Ground-state bootstrap of coupled anharmonic modes

On the whole of ℝ², with ħ = 1, H = ½(p_x² + p_y²) + V and
  V = 0.5x⁴ + y² + 0.1x²y² − 0.5xy + 0.5y.
Bound the ground energy E₀ on both sides.

Bounds, including derived ones, are rounded outwards (lower ones down, upper ones up). Widths, growth factors and percentages come from the printed numbers, and keep two significant digits.

The partial derivatives of V are
  V_x = 2x³ + 0.2xy² − 0.5y
  V_y = 0.2x²y − 0.5x + 2y + 0.5
Stationarity, ⟨[H, O]⟩ = 0, gives
  O = xp_x: ⟨p_x²⟩ = 2⟨x⁴⟩ + 0.2⟨x²y²⟩ − 0.5⟨xy⟩
  O = yp_y: ⟨p_y²⟩ = 0.2⟨x²y²⟩ − 0.5⟨xy⟩ + 2⟨y²⟩ + 0.5⟨y⟩
  O = p_x: 2⟨x³⟩ + 0.2⟨xy²⟩ − 0.5⟨y⟩ = 0
  O = p_y: 0.2⟨x²y⟩ − 0.5⟨x⟩ + 2⟨y⟩ + 0.5 = 0
So E₀ = ⟨ε⟩, with ε = 1.5x⁴ + 0.3x²y² − xy + 2y² + 0.75y.

Every state has ⟨O†O⟩ ≥ 0, and the ground state also has ⟨O†[H, O]⟩ ≥ 0, as O cannot lower its energy. For O = ∂_x + W, with a polynomial W, these are ⟨P⟩ ≥ 0 and ⟨N⟩ ≥ 0, where
  P = xV_x + W² − W_x, N = ½V_xx − 2WV_x + 0.5|∇W|², and likewise in the other variables.

From below:
  O = ∂_x + 0.03 + 0.95x − 0.19y − 0.08x² − 0.01xy: P₁ = 2.0064x⁴ + 0.0016x³y + 0.2001x²y² − 0.152x³ + 0.0114x²y + 0.0038xy² + 0.8977x² − 0.8616xy + 0.0361y² + 0.217x − 0.0014y − 0.9491
  O = ∂_y + 0.34 − 0.2x + 1.3y − 0.04x² − 0.01xy: P₂ = 0.0016x⁴ + 0.0008x³y + 0.2001x²y² + 0.016x³ − 0.1x²y − 0.026xy² + 0.0128x² − 1.0268xy + 3.69y² − 0.126x + 1.384y − 1.1844
  ε − 0.5P₁ − 0.5P₂ = 0.496x⁴ − 0.0012x³y + 0.0999x²y² + 0.068x³ + 0.0443x²y + 0.0111xy² − 0.45525x² − 0.0558xy + 0.13695y² − 0.0455x + 0.0587y + 1.06675
This equals 0.944 + vᵀGv, where the positive pivots of G's Gaussian elimination show that it is a sum of squares:
  v = (xy, x², y, x, 1), G = [0.0999, −0.0006, 0.00555, 0.022, −0.0064; −0.0006, 0.496, 0.00015, 0.034, −0.234; 0.00555, 0.00015, 0.13695, −0.0215, 0.02935; 0.022, 0.034, −0.0215, 0.01275, −0.02275; −0.0064, −0.234, 0.02935, −0.02275, 0.12275], pivots ≈ 0.10, 0.50, 0.14, 0.0018, 0.0054
Hence E₀ ≥ 0.944.

From above:
  O = ∂_x + 2.1x: N₃ = −8.4x⁴ − 0.84x²y² + 3x² + 2.1xy + 0.1y² + 2.205
  O = ∂_y + 1.5y: N₄ = −0.6x²y² + 0.1x² + 1.5xy − 6y² − 1.5y + 2.125
  −ε − 0.24N₃ − 0.34N₄ + 0.05V_x + 0.14V_y = 0.516x⁴ + 0.1056x²y² + 0.1x³ + 0.028x²y + 0.01xy² − 0.754x² − 0.014xy + 0.016y² − 0.07x + 0.015y − 1.1817
This equals −1.48 + vᵀGv:
  v = (xy, x², y, x, 1), G = [0.1056, 0, 0.005, 0.0204, −0.006; 0, 0.516, −0.0064, 0.05, −0.384; 0.005, −0.0064, 0.016, −0.001, 0.0075; 0.0204, 0.05, −0.001, 0.014, −0.035; −0.006, −0.384, 0.0075, −0.035, 0.2983], pivots ≈ 0.11, 0.52, 0.016, 0.0051, 0.0090
Hence E₀ ≤ 1.48.

Give weight 1 to x and y and weight 2 to each momentum. Both conditions, for all O up to a total weight, and stationarity, for products of two such O, form a semidefinite program in the moments. Its least and greatest ⟨H⟩ bound E₀, and its duals are checked exactly. The width between the bounds is relative to the zero-point energy, E₀ − min V ≈ 1.28.

constraints | free moments | lower | upper | width | seconds
⟨V⟩ with position moments only | 14 | −0.1085 | none | — | 0.05
weight 2, without ⟨O†[H, O]⟩ ≥ 0 | 11 | 1.00 | none | — | 0.06
weight 2 (8 operators) | 16 | 1.00 | 1.46 | 0.36 | 0.09
weight 3 (16 operators) | 34 | 1.1732 | 1.190 | 0.013 | 0.2
weight 4 (30 operators) | 51 | 1.1749252 | 1.174956 | 2.4×10⁻⁵ | 1
weight 5 (50 operators) | 84 | 1.17492726 | 1.17492728 | 1.6×10⁻⁸ | 6

Trial states give E₀ ≤ 1.186 (Hartree product) and E₀ ≤ 1.17492727 (44 oscillator states a variable). The bootstrap's upper bound passes the first at weight 4.

With constraints left out at weight 4, each bound's distance from the opposite end of the best interval, [1.17492726, 1.17492727], grows by the factor in brackets:

restriction | lower | upper
momenta appear in no product | 1.1709 (×1900) | 1.42 (×8500)
no product of two momenta | 1.174886 (×20) | 1.17523 (×11)
⟨O†O⟩ only to weight 3 | 1.17450 (×210) | 1.1765 (×55)
no O of weight 4 acts on x | 1.1732 (×830) | 1.190 (×520)
no O of weight 4 acts on y | 1.174909 (×8.8) | 1.1770 (×72)

The same constraints bound other means. The further columns are uncertified.

mean of | certified at weight 4 | a loose optimum at weight 2, without ⟨O†[H, O]⟩ ≥ 0 | Hartree product state
x | [−0.06298, −0.06288] | −0.037 | −0.066
y | [−0.25616, −0.25613] | −0.25 | −0.26
x² | [0.36515, 0.36532] | 0.51 | 0.36
y² | [0.42062, 0.42064] | 0.43 | 0.41
xy | [0.05922, 0.05928] | 0.082 | 0.017
x⁴ | [0.35886, 0.35889] | 0.27 | 0.35
p_x² | [0.71926, 0.71931] | 0.50 | 0.72

The covariance of x and y is in [0.04308, 0.04318], so they are correlated. The variance of x is at least 0.361, so the dipole sum rule makes its polarizability at least 4 × 0.361² ≥ 0.521. A Gaussian with variances 0.34 and 0.35, centred at (−0.06, −0.26), gives E₀ ≤ 1.1961, above the best upper bound by 1.7% of the zero-point energy.